The curvature of the energy in N for the spin-1 XXZ model on a tetrahedron

The bonds ⟨ij⟩ are 1–2, 1–3, 1–4, 2–3, 2–4, 3–4. H = Σ J [Δ SᵢᶻSⱼᶻ − SᵢˣSⱼˣ − SᵢʸSⱼʸ], in the sector whose total Sᶻ is N below its maximum. With E(N) the lowest eigenvalue, is G = E(N + 1) + E(N − 1) − 2E(N) positive?
  (a) N = 4; J = 2; Δ = 1
  (b) N = 4; J = 2; Δ = 0
  (c) N = 4; J = 2; Δ = 1/2

Bounds are rounded outwards (lower ones down, upper ones up). Percentages come from the rounded numbers as printed.

(a) Take N = 3. Label each site by its number m of steps down from Sᶻ = 1, and write each coefficient as ψ times the root of the product of the binomial coefficients C(2, m). No off-diagonal element is positive, so by Perron–Frobenius some ground state is nonnegative and has every symmetry. Up to the site permutations (1 2 3 4) and (1 2), the amplitudes (with their weights) are ψ₁ on 2100 (24), ψ₂ on 1110 (32). The weight w counts the configurations that share an amplitude, times that product. H is symmetric for the squared norm Σ wψ², and ⟨H⟩ = Σ wψ(Hψ)/Σ wψ². On the amplitudes, H acts as
  (Hψ)₁ = −8ψ₁ − 8ψ₂
  (Hψ)₂ = −6ψ₁ − 6ψ₂
For any positive ψ, the lowest level is a weighted average of the entry-by-entry ratios Hψ/ψ, as the overlap of ψ with that nonnegative ground state shows. So the least ratio is a lower bound (Barta), while ⟨H⟩ is an upper bound. ψ = (4, 3) gives Hψ = (−56, −42), and the ratios are all equal, so E(3) = −14.

Take N = 4. The amplitudes (with their weights) are ψ₁ on 2200 (6), ψ₂ on 2110 (48), ψ₃ on 1111 (16). Now
  (Hψ)₁ = −4ψ₁ − 16ψ₂
  (Hψ)₂ = −2ψ₁ − 10ψ₂ − 4ψ₃
  (Hψ)₃ = −12ψ₂
ψ = (34, 25, 19) gives Hψ = (−536, −394, −300), with ratios of about −15.76, −15.76, −15.79. The least gives E(4) ≥ −300/19 ≥ −15.7895, and ⟨H⟩ = (−109344 − 472800 − 91200)/(6936 + 30000 + 5776) ≤ −15.7647.

Take N = 5. The amplitudes (with their weights) are ψ₁ on 2210 (24), ψ₂ on 2111 (32). Now
  (Hψ)₁ = −8ψ₁ − 8ψ₂
  (Hψ)₂ = −6ψ₁ − 6ψ₂
ψ = (4, 3) gives Hψ = (−56, −42), and the ratios are all equal, so E(5) = −14.

Hence G ≥ −14 − 14 − 2·(−15.7647) = 3.5294 and G ≤ −14 − 14 − 2·(−15.7895) = 3.579, a range of 1.4% of the uncertified numerical value 3.530. So G > 0, and at any chemical potential μ strictly between −1.7647 and 1.7647, E − μN is lower at N = 4 than at 3 or 5.

(b) Take N = 3. Up to the site permutations (1 2 3 4) and (1 2), the amplitudes (with their weights) are ψ₁ on 2100 (24), ψ₂ on 1110 (32). Now
  (Hψ)₁ = −6ψ₁ − 8ψ₂
  (Hψ)₂ = −6ψ₁ − 6ψ₂
ψ = (15, 13) gives Hψ = (−194, −168), with ratios of about −12.93, −12.92. The least gives E(3) ≥ −194/15 ≥ −12.9334, and ⟨H⟩ = (−69840 − 69888)/(5400 + 5408) ≤ −12.9282.

Take N = 4. The amplitudes (with their weights) are ψ₁ on 2200 (6), ψ₂ on 2110 (48), ψ₃ on 1111 (16). Now
  (Hψ)₁ = −16ψ₂
  (Hψ)₂ = −2ψ₁ − 8ψ₂ − 4ψ₃
  (Hψ)₃ = −12ψ₂
ψ = (36, 31, 27) gives Hψ = (−496, −428, −372), with ratios of about −13.78, −13.81, −13.78. The least gives E(4) ≥ −428/31 ≥ −13.8065, and ⟨H⟩ = (−107136 − 636864 − 160704)/(7776 + 46128 + 11664) = −9424/683 ≤ −13.7979.

Take N = 5. The amplitudes (with their weights) are ψ₁ on 2210 (24), ψ₂ on 2111 (32). Now
  (Hψ)₁ = −6ψ₁ − 8ψ₂
  (Hψ)₂ = −6ψ₁ − 6ψ₂
ψ = (15, 13) gives Hψ = (−194, −168), with ratios of about −12.93, −12.92. The least gives E(5) ≥ −194/15 ≥ −12.9334, and ⟨H⟩ = (−69840 − 69888)/(5400 + 5408) ≤ −12.9282.

Hence G ≥ −12.9334 − 12.9334 − 2·(−13.7979) = 1.729 and G ≤ −12.9282 − 12.9282 − 2·(−13.8065) = 1.7566, a range of 1.6% of the numerical value 1.740. So G > 0, and at any chemical potential μ strictly between −0.8645 and 0.8645, E − μN is lower at N = 4 than at 3 or 5.

(c) Take N = 3. Up to the site permutations (1 2 3 4) and (1 2), the amplitudes (with their weights) are ψ₁ on 2100 (24), ψ₂ on 1110 (32). Now
  (Hψ)₁ = −7ψ₁ − 8ψ₂
  (Hψ)₂ = −6ψ₁ − 6ψ₂
ψ = (36, 29) gives Hψ = (−484, −390), with ratios of about −13.44, −13.45. The least gives E(3) ≥ −390/29 ≥ −13.4483, and ⟨H⟩ = (−418176 − 361920)/(31104 + 26912) ≤ −13.4462.

Take N = 4. The amplitudes (with their weights) are ψ₁ on 2200 (6), ψ₂ on 2110 (48), ψ₃ on 1111 (16). Now
  (Hψ)₁ = −2ψ₁ − 16ψ₂
  (Hψ)₂ = −2ψ₁ − 9ψ₂ − 4ψ₃
  (Hψ)₃ = −12ψ₂
ψ = (34, 27, 22) gives Hψ = (−500, −399, −324), with ratios of about −14.71, −14.78, −14.73. The least gives E(4) ≥ −133/9 ≥ −14.7778, and ⟨H⟩ = (−102000 − 517104 − 114048)/(6936 + 34992 + 7744) ≤ −14.7598.

Take N = 5. The amplitudes (with their weights) are ψ₁ on 2210 (24), ψ₂ on 2111 (32). Now
  (Hψ)₁ = −7ψ₁ − 8ψ₂
  (Hψ)₂ = −6ψ₁ − 6ψ₂
ψ = (36, 29) gives Hψ = (−484, −390), with ratios of about −13.44, −13.45. The least gives E(5) ≥ −390/29 ≥ −13.4483, and ⟨H⟩ = (−418176 − 361920)/(31104 + 26912) ≤ −13.4462.

Hence G ≥ −13.4483 − 13.4483 − 2·(−14.7598) = 2.623 and G ≤ −13.4462 − 13.4462 − 2·(−14.7778) = 2.6632, a range of 1.5% of the numerical value 2.627. So G > 0, and at any chemical potential μ strictly between −1.3115 and 1.3115, E − μN is lower at N = 4 than at 3 or 5.